An electron in a layer with an electric field: local-energy bounds

In effective atomic units, H = −½ d²/dz² + 10z acts in the 1D continuum region 0 < z < 1, with ψ = 0 on both walls. The electric force is 10, towards the left wall. Bound E, the second level, from both sides.

Bounds, including intermediate ones, are rounded outwards (lower ones down, upper ones up). Gaps and shortfalls come from the printed numbers.

Since 10z ≥ 0, and the second level without it is at least 19.73, E ≥ 19.73.

Put z = x and write ψ = f(x). On 0 < x < 1,
  Hf = [−f″ + 20x f]/2.
The boundary conditions are f(0) = 0 and f(1) = 0. Any such f with one simple node and a bounded local energy e = Hf/f is the second eigenfunction of H − e, with eigenvalue 0, so E lies between the extremes of e. The node is put at x = 1/2. For e to stay finite, f needs f″(0) = 0, f″(1) = 0 and f″(1/2) = 0.

The simplest choice is f = x − 10x³ + 15x⁴ − 6x⁵ = x(1 − x)(1 − 2x)(1 + 3x − 3x²). Then e = (30 + 10x + 30x² − 30x³)/(1 + 3x − 3x²), which is least near x = 0.34 and greatest at x = 1, so 21.3 ≤ E ≤ 40.

Degree 7 allows:
  f = x(1 − x)(1 − 2x)(1 + 3x − 6x³ + 3x⁴) = x − 7x³ + 21x⁵ − 21x⁶ + 6x⁷,
  f′ = 1 − 21x² + 105x⁴ − 126x⁵ + 42x⁶,
  f″ = −42x + 420x³ − 630x⁴ + 252x⁵,
  2·Hf = 42x + 20x² − 420x³ + 490x⁴ − 252x⁵ + 420x⁶ − 420x⁷ + 120x⁸,
  e = (21 + 73x − 33x² − 60x⁴ + 30x⁵)/(1 + 3x − 6x³ + 3x⁴).
Expand both polynomials in x^j(1 − x)^(5 − j):
j | numerator | denominator | ratio
0 | 21 | 1 | 21.0
1 | 178 | 8 | 22.3
2 | 469 | 22 | 21.3
3 | 549 | 22 | 25.0
4 | 238 | 8 | 29.8
5 | 31 | 1 | 31.0
The denominators are positive, so f has no other zero and e is a weighted mean of the ratios. Rows 0 and 5 prove 21.0 ≤ E ≤ 31.0.

The next level is Δ ≈ 24.6 higher. Polynomials that share a numerical solution's node, near x = 0.4686, are fitted to flatten e about its energy. Checked exactly, they give:
degree | lower | upper | gap/Δ | seconds
7 | 20 | 31 | 0.45 | 0.007
9 | 24.63 | 24.98 | 0.014 | 0.01
11 | 24.796 | 24.809 | 5.3e-4 | 0.02
13 | 24.80283 | 24.80309 | 1.1e-5 | 0.03
16 | 24.80296368 | 24.80296467 | 4.0e-8 | 0.05

At E ≈ 24.80 the eigenfunction's series begins x − 8.27x³ + 1.67x⁴ + 20.5x⁵, and f begins x − 7x³ + 21x⁵. The printed f of degree 7 has ⟨z⟩ ≈ 0.5000, against 0.5124 for the eigenfunction (both uncertified). Its bounds are 0.41 Δ apart, while its mean energy is only 0.0024 Δ below E (from unrounded values). With the node held at 1/2, the fit of degree 16 gives only 21.1 ≤ E ≤ 28.2, a gap of 0.29 Δ. The comparison bound falls short of the best upper bound by 0.21 Δ (potential's minimum).

Local-energy bounds on the same level with ∂ψ/∂z = −σψ at z = 1:
σ | lower | upper
0 | 16.596 | 16.597
1 | 17.703 | 17.704
10 | 22.075 | 22.076
∞ (ψ = 0) | 24.802 | 24.803